Bound states of a waveguide link with two leads

· · · ← A · · ·
· · · · B · C ·
· D E F G H I J
· K · L · · · ·
← M · · · · · ·

A to M are unit squares. Each arrow continues its row or column to infinity. With hard walls, bound the eigenvalues λₙ of −∇² below the continuum.

Bounds are rounded outwards (lower ones down, upper ones up). Gaps and binding energies come from the printed numbers.

The leads are 1 wide, so the continuum's edge is π² = 9.869604. Cutting off the leads and separating these pieces, with Neumann conditions on all sides that aren't entirely wall, can only lower any level that lies below the edge:

piece | size | hard on | levels/π²
A | 1×1 | right, top | (1/2)² + (1/2)² = 1/2; too high: (1/2)² + (3/2)² = 5/2
B, K | 1×1 | left, right | too high: 1 + 0 = 1
CI, FL | 1×2 | bottom, top | 0 + (1/2)² = 1/4; too high: 0 + 1 = 1
D | 1×1 | left, top | (1/2)² + (1/2)² = 1/2; too high: (1/2)² + (3/2)² = 5/2
E, H | 1×1 | bottom, top | too high: 0 + 1 = 1
G | 1×1 | bottom | 0 + (1/2)² = 1/4; too high: 1 + (1/2)² = 5/4
J | 1×1 | right, bottom, top | too high: (1/2)² + 1 = 5/4
M | 1×1 | right, bottom | (1/2)² + (1/2)² = 1/2; too high: (1/2)² + (3/2)² = 5/2

With six values below 1, at most six levels lie there. Hard walls around DEFGHIJ give 50/49, too high to show binding.

Cut each lead off. A hard wall at the cut raises the levels. A Robin wall with the coefficient κ = √(t − ε), where t is that lead's threshold, can only lower any level that lies below the energy ε. With ε at the edge, finite elements (Lehmann–Goerisch from below, Ritz from above) bracket the count:

lead kept, in widths | Robin levels ≥ | hard levels ≤ | count | time
0 | 7.199, 8.106, 8.157, 8.305, 9.332, 10.02 | 7.247, 8.117, 9.049, 9.700, 12.05 | 4 to 5 | 0.4 s
1/2 | 7.230, 8.115, 8.688, 8.885, 9.448, 10.02 | 7.237, 8.117, 8.940, 9.428, 10.31 | 4 to 5 | 0.4 s
3/2 | 7.233, 8.115, 8.810, 9.074, 9.539, 10.00 | 7.235, 8.117, 8.845, 9.169, 9.721, 10.18 | 5 | 0.4 s

Putting ε at each level gives the lower bounds below, and trial tails that decay at the rate κ give the upper ones. Binding is the edge minus the upper bound.

n | κ | lower | upper | binding/edge | gap/binding
1 | 1.623 | 7.23359 | 7.23402 | 26.7% | 0.016%
2 | 1.323 | 8.11570 | 8.11627 | 17.8% | 0.033%
3 | 1.02 | 8.82791 | 8.82802 | 10.6% | 0.011%
4 | 0.8667 | 9.11805 | 9.11817 | 7.61% | 0.016%
5 | 0.5186 | 9.60039 | 9.60054 | 2.73% | 0.056%

So exactly five levels lie below the edge. The maps give the trial probabilities in percent (uncertified), with the sign of ψ, or ± where both signs matter.

n = 1, with under 1% in the leads:
 ·  ·  ·  1  ·  ·  ·
 ·  ·  ·  9  · <1  ·
<1  4 35 38  5  2 <1
<1  ·  6  ·  ·  ·  ·
<1  ·  ·  ·  ·  ·  ·

n = 2, with under 1% in the leads:
  ·   ·   ·  <1   ·   ·   ·
  ·   ·   ·  <1   · +13   ·
 <1  −1  −4  ±1 +11 +61  +8
 <1   ·  −1   ·   ·   ·   ·
 <1   ·   ·   ·   ·   ·   ·

n = 3, with 9% in the leads:
  ·   ·   ·  −5   ·   ·   ·
  ·   ·   ·  −6   ·  +1   ·
+20 +12  +5  −7  −1  +2  <1
+17   ·  +1   ·   ·   ·   ·
+14   ·   ·   ·   ·   ·   ·

n = 4, with 21% in the leads:
  ·   ·   · +20   ·   ·   ·
  ·   ·   · +11   ·  <1   ·
 +2  −2 −11  +3  +1  −1  <1
 +9   ·  −3   ·   ·   ·   ·
+16   ·   ·   ·   ·   ·   ·

n = 5, with 34% in the leads:
  ·   ·   · +18   ·   ·   ·
  ·   ·   ·  ±3   ·  <1   ·
 +6  +8  +4 −11  −3  +1  <1
 ±2   ·  +1   ·   ·   ·   ·
 −9   ·   ·   ·   ·   ·   ·